Zero-range trimers of two identical ¹⁷³Yb fermions and one ⁷Li atom

Two identical ¹⁷³Yb fermions and one ⁷Li atom are at rest in the continuum, with orbital angular momentum L = 1. Units are such that ħ²/2m = 7/173 and 1. The ¹⁷³Yb–⁷Li pairs alone have zero-range s-wave forces, which act only while the third particle's wave number q is below Λ = 1. The scattering length is a = −50, −100, −1000, ∞, 5000, 300 or 10. Enclose the trimers' energies E = −B.

Bounds and ranges are rounded outwards (lower ends down, upper ends up), with λ rounded up. Percentage excesses and successive ratios come from the printed bounds.

Counting levels. Below the dimer threshold, the number of levels under −B equals the number of eigenvalues above 1 of the Skorniakov–Ter-Martirosian kernel K(q, q′) on 0 < q < Λ (Birman–Schwinger). With k = ħ²/2m, a pair ij and its spectator l have kinetic energy κp² + νq², where κ = kᵢ + kⱼ and ν = kₗ + kᵢkⱼ/κ, and d(q) is the pair's inverse scattering amplitude. Passing a particle k from a pair κ to a pair κ′ contributes w/(π sin φ) times the Legendre function Q₁(z) = z artanh(1/z) − 1, where sin φ = k/√(κκ′) and w counts the exchanges; the signs from Fermi statistics and from odd L cancel:
¹⁷³Yb–⁷Li has κ = 180/173 and ν ≈ 0.07935, so d(q) = √(0.07627q² + (173/180)B) − 1/a;
w = 1 and sin φ ≈ 0.9611 give K ≈ 0.3312 Q₁[((180/173)q² + (180/173)q′² + B)/(2qq′)]/√(d(q) d(q′)).
These decimals are rounded, and everything is calculated from the unrounded κ, ν and sin φ.

Scale invariance. At B = 1/a = 0 and without the cut-off, K multiplies q^(is − 1/2) by 2[s cosh(φs) − cot φ sinh(φs)]/[(1 + s²) sin 2φ sinh(πs/2)]. At s = 0 and φ ≈ 1.2910 this becomes 4(1 − φ cot φ)/(π sin 2φ), which is at most λ = 1.509. It falls to 1 at s₀ ∈ [1.41804, 1.41805], so when every a is infinite there is an Efimov tower, with energy ratios tending to exp(2π/s₀) ≈ 84.0. Since Q₁ is positive and falls as B grows, Schur's test rules out levels below −B if d(q) ≥ λq√(ν/κ) for all q < Λ. Take a = 10, where the threshold is at B ≈ 0.01040. The worst q is Λ, so B ≤ κ(λΛ√(ν/κ) + 1/a)² − νΛ² ≤ 0.199.

Sharper tests. A trace of K² or K⁴ below 1 also excludes levels. For two-sided bounds, K is interpolated at n Gauss points on each of about 11 panels (more at shallower depths). Analyticity bounds the error in the Hilbert–Schmidt norm by a δ ∝ 3⁻ⁿ, and no eigenvalue moves by more. For the lowest level:
test | B ≥ | B ≤ | its excess over the best lower bound | time
Schur's test | – | 0.199 | 684% | <0.01 s
tr K² < 1 | – | 0.0280 | 10% | 0.07 s
tr K⁴ < 1 | – | 0.025554 | 0.62% | 0.07 s
n = 7, δ ≈ 0.30 | – | 0.0499 | 96% | 0.09 s
n = 10, δ ≈ 0.011 | 0.0248 | 0.0260 | 2.4% | 0.09 s
n = 14, δ ≈ 0.00013 | 0.025389 | 0.025403 | 0.028% | 0.1 s
n = 19, δ ≈ 5.6×10⁻⁷ | 0.02539599 | 0.02539607 | 0.00032% | 0.2 s
At that level K's largest eigenvalues in size are about 1.000, 0.359, 0.139, 0.058 and 0.025; all but the 1 are slack in the traces. As the depth below threshold shrinks, the three highest eigenvalues rise (uncertified; the trace runs over all, unrounded):
depth | first | second | third | tr K²
1 | 0.0206 | 0.00082 | 4.2×10⁻⁵ | 0.0004266
0.1 | 0.3188 | 0.0638 | 0.0154 | 0.1059
0.01 | 1.170 | 0.4544 | 0.1855 | 1.618
0.001 | 2.090 | 1.018 | 0.4855 | 5.716
0.0001 | 2.646 | 1.334 | 0.6688 | 9.378
1×10⁻⁶ | 2.822 | 1.434 | 0.7325 | 10.74

The spectrum, with n = 19 (14 for the last column) and up to five levels. Depths are measured from the threshold.
a | threshold B | depths of the levels | any other is shallower than
−50 | 0 | [5.976×10⁻⁵, 5.981×10⁻⁵] | 8×10⁻¹³
−100 | 0 | [0.001061, 0.001062] | 8×10⁻¹³
−1000 | 0 | [0.002217, 0.002218]; [1.248×10⁻⁵, 1.249×10⁻⁵] | 8×10⁻¹³
∞ | 0 | [0.0023574, 0.0023576]; [2.7568×10⁻⁵, 2.7572×10⁻⁵]; [3.2808×10⁻⁷, 3.2818×10⁻⁷]; [3.9052×10⁻⁹, 3.9070×10⁻⁹]; [4.6485×10⁻¹¹, 4.6513×10⁻¹¹] | –
5000 | 4.162×10⁻⁸ | [0.002385, 0.002386]; [3.091×10⁻⁵, 3.092×10⁻⁵]; [7.108×10⁻⁷, 7.110×10⁻⁷]; [5.106×10⁻⁸, 5.107×10⁻⁸]; [3.764×10⁻⁹, 3.767×10⁻⁹] | –
300 | 1.156×10⁻⁵ | [0.002829, 0.002830]; [8.636×10⁻⁵, 8.637×10⁻⁵]; [7.581×10⁻⁶, 7.582×10⁻⁶]; [2.799×10⁻⁷, 2.801×10⁻⁷] | 1×10⁻⁹
10 | 0.01040 | [0.01499, 0.01500]; [0.001088, 0.001089] | 1×10⁻⁶
At a = ∞ successive ratios lie in [85.49, 85.52], [84.00, 84.05], [83.97, 84.04] and [83.95, 84.05], against the limit of about 84.0. At a = −50, −100 and −1000 the trimer is Borromean, as no pair binds.